Sharing out the kinetic energy in H₈⁷⁺ as a piece of the diamond lattice

Nuclei 1–8, each of charge 1, are fixed at (0,0,0), (0,2,2), (1,1,1), (1,3,3), (2,2,0), (2,4,2), (3,3,1) and (4,4,0), in units of 0.5/√3. An electron in ℝ³, at distances r₁, …, r₈ from them, has H = −½Δ − 1/r₁ − … − 1/r₈ in atomic units. How well do fragments of fewer than 8 nuclei bound its ground energy E from below?

Bounds are rounded outwards (lower ones down, upper ones up). Gaps, and the percentages of them closed, come from the printed bounds.

The point group Cs makes the sites within {1,8}, {2,6} and {3,7} equivalent. The distances are
site | to 1 | to 2 | to 3 | to 4 | to 5 | to 6 | to 7 | to 8
1 | 0 | 0.816 | 0.5 | 1.26 | 0.816 | 1.41 | 1.26 | 1.63
2 | 0.816 | 0 | 0.5 | 0.5 | 0.816 | 0.816 | 0.957 | 1.41
3 | 0.5 | 0.5 | 0 | 0.816 | 0.5 | 0.957 | 0.816 | 1.26
4 | 1.26 | 0.5 | 0.816 | 0 | 0.957 | 0.5 | 0.816 | 1.26
5 | 0.816 | 0.816 | 0.5 | 0.957 | 0 | 0.816 | 0.5 | 0.816

If H is an average of Hamiltonians with charges on fewer sites, E is at least the average of their ground energies, since H's ground state is a trial state for each of these fragments. If each fragment's weight is shared among its images under Cs, it's enough to match the total charges 2 on {1,8}, 2 on {2,6}, 2 on {3,7}, 1 on {4} and 1 on {5}. Single atoms do best with charge 8 each and the weights 1/4, 1/4, 1/4, 1/8 and 1/8, which gives E ≥ −32. For more sites, a search with linear programs picks weights, and charges in steps of 0.5. Beyond pairs it skips some sets of sites, favouring the most spread out. Pairs are certified in spheroidal coordinates, larger fragments by Birman–Schwinger.

With nearest-neighbour pairs:
−½Δ − 5/r₁ − 3/r₃ (sites 0.5 apart) ≥ −18.92, weight 2/5
−½Δ − 5/r₂ − 3/r₃ (sites 0.5 apart) ≥ −18.92, weight 1/15
−½Δ − 5/r₂ − 3/r₄ (sites 0.5 apart) ≥ −18.92, weight 1/3
−½Δ − 3/r₃ − 5/r₅ (sites 0.5 apart) ≥ −18.92, weight 1/5
The charges add up: (2/5)(5) = 2 on {1,8}; (1/15)(5) + (1/3)(5) = 2 on {2,6}; (2/5)(3) + (1/15)(3) + (1/5)(3) = 2 on {3,7}; (1/3)(3) = 1 on {4}; (1/5)(5) = 1 on {5}. So E ≥ −(2/5)(18.92) − (1/15)(18.92) − (1/3)(18.92) − (1/5)(18.92) ≥ −18.92.

With all pairs:
−½Δ − 4/r₁ − 4/r₆ (sites 1.41 apart) ≥ −11.08, weight 1/4
−½Δ − 4/r₁ − 4/r₇ (sites 1.26 apart) ≥ −11.57, weight 1/4
−½Δ − 4/r₂ − 4/r₇ (sites 0.957 apart) ≥ −13.00, weight 1/4
−½Δ − 4/r₄ − 4/r₅ (sites 0.957 apart) ≥ −13.00, weight 1/4
The charges add up: (1/4)(4) + (1/4)(4) = 2 on {1,8}; (1/4)(4) + (1/4)(4) = 2 on {2,6}; (1/4)(4) + (1/4)(4) = 2 on {3,7}; (1/4)(4) = 1 on {4}; (1/4)(4) = 1 on {5}. So E ≥ −(1/4)(11.08) − (1/4)(11.57) − (1/4)(13.00) − (1/4)(13.00) ≥ −12.17.

With triples:
−½Δ − 2.5/r₁ − 2.5/r₂ − 3/r₇ (sites 0.816, 1.26, 0.957 apart) ≥ −10.22, weight 28/129
−½Δ − 3/r₁ − 2.5/r₄ − 2.5/r₇ (sites 1.26, 1.26, 0.816 apart) ≥ −9.59, weight 2/7
−½Δ − 3.5/r₁ − 3/r₄ − 3/r₇ ≥ −12.16, weight 16/903
−½Δ − 3/r₁ − 2.5/r₅ − 3/r₆ (sites 0.816, 1.41, 0.816 apart) ≥ −11.16, weight 54/301
−½Δ − 2.5/r₂ − 3/r₅ − 2.5/r₆ (sites 0.816, 0.816, 0.816 apart) ≥ −11.68, weight 166/903
−½Δ − 2.5/r₃ − 2/r₄ − 2.5/r₇ (sites 0.816, 0.816, 0.816 apart) ≥ −9.70, weight 5/43
The charges add up: (28/129)(2.5) + (2/7)(3) + (16/903)(3.5) + (54/301)(3) = 2 on {1,8}; (28/129)(2.5) + (54/301)(3) + (166/903)(5) = 2 on {2,6}; (28/129)(3) + (2/7)(2.5) + (16/903)(3) + (5/43)(5) = 2 on {3,7}; (2/7)(2.5) + (16/903)(3) + (5/43)(2) = 1 on {4}; (54/301)(2.5) + (166/903)(3) = 1 on {5}. So E ≥ −(28/129)(10.22) − (2/7)(9.59) − (16/903)(12.16) − (54/301)(11.16) − (166/903)(11.68) − (5/43)(9.70) ≥ −10.46.

With quadruples:
−½Δ − 2/r₁ − 1.5/r₂ − 2/r₅ − 2.5/r₆ (sites 0.816, 0.816, 1.41, 0.816, 0.816, 0.816 apart) ≥ −10.07, weight 1/2
−½Δ − 2/r₁ − 1.5/r₃ − 2/r₄ − 2.5/r₇ (sites 0.5, 1.26, 1.26, 0.816, 0.816, 0.816 apart) ≥ −10.10, weight 1/2
The charges add up: (1/2)(2) + (1/2)(2) = 2 on {1,8}; (1/2)(4) = 2 on {2,6}; (1/2)(4) = 2 on {3,7}; (1/2)(2) = 1 on {4}; (1/2)(2) = 1 on {5}. So E ≥ −(1/2)(10.07) − (1/2)(10.10) ≥ −10.09.

All 8 nuclei together, with 9 Sturmian shells each, give −9.7215 ≤ E ≤ −9.7139 in 1.9 s. Gaps are measured from −9.7139.
fragments | site sets tried | lower | gap/(−E) | previous gap closed | added time
atoms | 5 | −32 | 229% | – | –
nearest-neighbour pairs | 4 | −18.92 | 95% | 59% | 0.5 s
all pairs | 16 | −12.17 | 25% | 73% | 0.6 s
triples | 14 | −10.46 | 7.7% | 70% | 28 s
quadruples | 11 | −10.09 | 3.9% | 50% | 16 s

By weight, the chosen pairs are 1.15 apart, against 0.876 over all 28 pairs. Searching again without one pair and its equivalents takes −12.17 to −12.54 for {4,5}, −12.40 for {1,6}, −12.29 for {1,7} and −12.29 for {2,7}. The pair bound lets each fragment choose its own state, with these uncertified moments:
state | ⟨−½Δ⟩ | ⟨1/r⟩ at 1,8 | ⟨1/r⟩ at 2,6 | ⟨1/r⟩ at 3,7 | ⟨1/r⟩ at 4 | ⟨1/r⟩ at 5
{1,6}, charges 4, 4 | 7.24 | 2.29 | 2.29 | – | – | –
{1,7}, charges 4, 4 | 7.07 | 2.33 | – | 2.33 | – | –
{2,7}, charges 4, 4 | 7.05 | – | 2.51 | 2.51 | – | –
{4,5}, charges 4, 4 | 7.05 | – | – | – | 2.51 | 2.51
all 8 | 3.0 | 1.14 | 1.66 | 1.82 | 1.58 | 1.87
On average they pay 7.10 of kinetic energy for 19.3 of attraction, where the real state pays 3.0 for 12.7.